Diamagnetism and the Landau bound combined

(a) A particle in the plane has H = Π² + V, where Π = p − A and ħ = 2m = 1. The field curl A is B = r²/2 + 4, and V = r⁴/2. Enclose its lowest energy E₀ over all angular momenta.
(b) As in (a), with B = r² + 4.
(c) As in (a), with B = 4r² + 4.

Bounds are rounded outwards (lower ones down, upper ones up). Gaps and percentages come from the rounded numbers as printed.

(a) As [Π₁, Π₂] = iB, Π² − B is a square. By the diamagnetic inequality also Π² ≥ div W − W² for any radial field W, with div W = W′ + W/r. Mixing them in shares θ and 1 − θ gives H ≥ U = V + θB + (1 − θ)(div W − W²).

θ = 1 has U = r⁴/2 + r²/2 + 4, and so E₀ ≥ 4.

θ = 0 with W = r has
  U = r⁴/2 + (2 − r²) = r⁴/2 − r² + 2
  U − 3/2 = r⁴/2 − r² + 1/2 = (1/2)(r² − 1)² ≥ 0
so E₀ ≥ 3/2 = 1.5.

θ = 9/10 with W = 2r²/3 + 8r/3 has
  U = r⁴/2 + (9/10)(r²/2 + 4) + (1/10)(−4r⁴/9 − 32r³/9 − 64r²/9 + 2r + 16/3) = 41r⁴/90 − 16r³/45 − 47r²/180 + r/5 + 62/15
  U − 103/25 = (r − 4/5)²(41r²/90 + 35r/96 + 1/48) + 7r³/800 + 59r²/6000 ≥ 0
so E₀ ≥ 103/25 = 4.12.

Upper bound. Take A azimuthal, of size r³/8 + 2r. Radial states see the potential r⁶/64 + r⁴ + 4r². The state ψ = e^(−ar²/2) has ⟨rⁿ⁺²⟩/⟨rⁿ⟩ = (n + 2)/(2a), and kinetic energy a. So ⟨H⟩ = a + 3/(32a³) + 2/a² + 4/a, which has a minimum near a = 2.39, and a = 5/2 gives E₀ ≤ 5/2 + 3/500 + 8/25 + 8/5 = 2213/500 = 4.426.

So 4.120 ≤ E₀ ≤ 4.426, a gap of 7.2% of ⟨Π²⟩ (4.24). Numerically (uncertified) E₀ ≈ 4.4145. On the same scale the lower bounds 4.000, 1.500 and 4.120 miss it by 9.8%, 69% and 6.9%, and the upper by 0.27%.

(b) θ = 1 has U = r⁴/2 + r² + 4, and so E₀ ≥ 4.

θ = 0 with W = r has
  U = r⁴/2 + (2 − r²) = r⁴/2 − r² + 2
  U − 3/2 = r⁴/2 − r² + 1/2 = (1/2)(r² − 1)² ≥ 0
so E₀ ≥ 3/2 = 1.5.

θ = 9/10 with W = 7r/2 has
  U = r⁴/2 + (9/10)(r² + 4) + (1/10)(7 − 49r²/4) = r⁴/2 − 13r²/40 + 43/10
  U − 191/45 = r⁴/2 − 13r²/40 + 1/18 = (1/2)(r² − 1/3)² + r²/120 ≥ 0
so E₀ ≥ 191/45 > 4.244.

Upper bound. Take A azimuthal, of size r³/4 + 2r. Radial states see the potential r⁶/16 + 3r⁴/2 + 4r². The state ψ = e^(−ar²/2) has ⟨rⁿ⁺²⟩/⟨rⁿ⟩ = (n + 2)/(2a), and kinetic energy a. So ⟨H⟩ = a + 3/(8a³) + 3/a² + 4/a, which has a minimum near a = 2.55, and a = 5/2 gives E₀ ≤ 5/2 + 3/125 + 12/25 + 8/5 = 1151/250 = 4.604.

So 4.244 ≤ E₀ ≤ 4.604, a gap of 8.1% of ⟨Π²⟩ (4.44). Numerically (uncertified) E₀ ≈ 4.5914. On the same scale the lower bounds 4.000, 1.500 and 4.244 miss it by 13%, 70% and 7.8%, and the upper by 0.28%.

(c) θ = 1 has U = r⁴/2 + 4r² + 4, and so E₀ ≥ 4.

θ = 0 with W = r has
  U = r⁴/2 + (2 − r²) = r⁴/2 − r² + 2
  U − 3/2 = r⁴/2 − r² + 1/2 = (1/2)(r² − 1)² ≥ 0
so E₀ ≥ 3/2 = 1.5.

θ = 9/10 with W = r²/2 + 6r has
  U = r⁴/2 + (9/10)(4r² + 4) + (1/10)(−r⁴/4 − 6r³ − 36r² + 3r/2 + 12) = 19r⁴/40 − 3r³/5 + 3r/20 + 24/5
  U − 24/5 = 19r⁴/40 − 3r³/5 + 3r/20 = (19/40)r²(r − 4/5)² + (4/25)r(r − 19/20)² + 7r/1250 ≥ 0
so E₀ ≥ 24/5 = 4.8.

Upper bound. Take A azimuthal, of size r³ + 2r. Radial states see the potential r⁶ + 9r⁴/2 + 4r². The state ψ = e^(−ar²/2) has ⟨rⁿ⁺²⟩/⟨rⁿ⟩ = (n + 2)/(2a), and kinetic energy a. So ⟨H⟩ = a + 6/a³ + 9/a² + 4/a, which has a minimum near a = 3.32, and a = 7/2 gives E₀ ≤ 7/2 + 48/343 + 36/49 + 8/7 = 3785/686 < 5.52.

So 4.80 ≤ E₀ ≤ 5.52, a gap of 13% of ⟨Π²⟩ (5.37). Numerically (uncertified) E₀ ≈ 5.459. On the same scale the lower bounds 4.00, 1.50 and 4.80 miss it by 27%, 74% and 12%, and the upper by 1.1%.